Two-mode Dicke model of 2 + 50 qubits with a diamagnetic term

Qubits with Pauli matrices X, Y, Z form groups of N = 2 and 50, and Σₛ sums over group s. They couple to two untruncated modes through q = a + a†, q′ = b + b† and yₛ = ΣₛXᵢ/√Nₛ. In units of a's quantum,
H = a†a + 4b†b + 0.25Σ₁Zᵢ + 2Σ₂Zᵢ + 0.1q² + 0.4qy₁ + 0.25qy₂ − 0.25q′y₁ + 0.6q′y₂.
Enclose the ground energy E over all spin sectors, and ⟨q²⟩.

Bounds are rounded outwards (lower ones down, upper ones up), and product states' energies are rounded up. Gaps come from the printed numbers.

With |A|² = A†A, a†a = |a − a†|²/4 + q²/4 − 1/2, so the commuting coordinates x = (q, q′, y₁, y₂) have the potential xᵀKx/4, with K = [1.4, 0, 0.8, 0.5; 0, 4, −0.5, 1.2; 0.8, −0.5, 0, 0; 0.5, 1.2, 0, 0]. The qubits' splittings are Δ = 0.5, 4. If each group were an oscillator (Holstein–Primakoff), the squared frequencies would be the eigenvalues of diag(1, 4, 0.5, 4)(K + diag(0, 0, 0.5, 4)), so z⁴ − 33.65z³ + 284.29z² − 360.394z − 3.8712 = 0 and z ≈ −0.0107, 1.55, 11.3, 20.8. A negative root means that ⟨X⟩ = 0 is unstable at large N, so there is no estimate. A product state with ⟨X⟩ = 0.305, 0.002, and each mode in its best Gaussian state, gives E ≤ −100.4089. Ritz's method on 19488 permutation-symmetric states about ⟨X⟩ = 0 gives E ≤ −100.5778, a gain of C ≈ 0.169.

From below, subtract |A|²/4 for one operator A on each mode and each qubit, as if the ground state were a Gaussian in x.
For a: A = (a − a†) + 1.121q − 0.007q′ + 0.528y₁ + 0.099y₂. Its commutator leaves (1.121 − 1)/2 = 0.0605.
For b: A = 2(b − b†) − 0.015q + 1.975q′ − 0.23y₁ + 0.304y₂. Its commutator leaves (3.95 − 4)/2 = −0.025.
For a qubit of group 1: A = −icY + 0.856(X − y₁/√2) + (0.321q − 0.07q′ + 0.632y₁ + 0.003y₂)/√2. Its own X has the weight 0.856 + (0.632 − 0.856)/2 = 0.744, so c = 0.5/0.744 ≈ 0.67204 makes the commutator supply 0.25Z. In the sum over the group, Σ(X − y/√N)² = N − y² and its cross terms cancel, so the group costs 2(c² + 0.856²)/4 ≤ 0.5922.
For a qubit of group 2: A = −icY + 2.001(X − y₂/√50) + (0.199q + 0.304q′ + 0.008y₁ + 1.975y₂)/√50. Its own X has the weight 2.001 + (1.975 − 2.001)/50 = 2.00048, so c = 4/2.00048 ≈ 1.99952, and the cost is 50(c² + 2.001²)/4 ≤ 100.0261.
Let W's rows be the linear forms in x that end each A. What is left of K is
K + diag(0, 0, 0.856², 2.001²) − WᵀW = [0.000492, −0.000554, 0.000198, −0.000407; −0.000554, 0.00201, −0.000246, 0.000103; 0.000198, −0.000246, 0.001564, −0.000048; −0.000407, 0.000103, −0.000048, 0.00115].
That is positive semidefinite, with the nonzero pivots 4.9e-4, 0.0014, 0.0015, 7.1e-4, so E ≥ 0.0605 − 0.025 − 0.5922 − 100.0261 = −100.5828.

With more digits, and with parts of W left out:
restriction | lower bound | gap/C | time
no x in the modes' A (adiabatic) | −103.001 | 14 | 20 ms
W diagonal | −101.660 | 6.4 | 20 ms
no q or q′ in the qubits' A | −100.696 | 0.70 | 20 ms
no y in the modes' A | −100.867 | 1.7 | 20 ms
no restriction | −100.5813 | 0.021 | 20 ms

Re-optimized squares give H + 0.05q² ≥ −100.5258 and H − 0.05q² ≥ −100.6459. Subtracting E ≤ −100.5778 and dividing shows 1.04 ≤ ⟨q²⟩ ≤ 1.362 in the ground state, where a's vacuum has 1.

With one thing changed, and C taken afresh in each row:
change | product state's ⟨X⟩ | its energy | oscillator estimate | E | gap/C
mode–qubit couplings × 0.25 | 0, 0 | −100.4083920 | −100.4178591 | [−100.4178093, −100.4178018] | 8.0e-4
× 0.5 | 0, 0 | −100.40839 | −100.44804 | [−100.44703, −100.44690] | 0.0034
× 0.75 | 0, 0 | −100.40839 | −100.50731 | [−100.49930, −100.49851] | 0.0088
× 1.5 | 0.909, 0.02 | −100.613 | unstable | [−100.882, −100.856] | 0.11
× 2 | 0.975, 0.057 | −101.083 | unstable | [−101.447, −101.391] | 0.18
each N × 4 | 0.305, 0.002 | −401.9107 | unstable | [−402.1145, −402.1081] | 0.032
each N × 20 | 0.305, 0.002 | −2009.920 | unstable | [−2010.154, −2010.142] | 0.054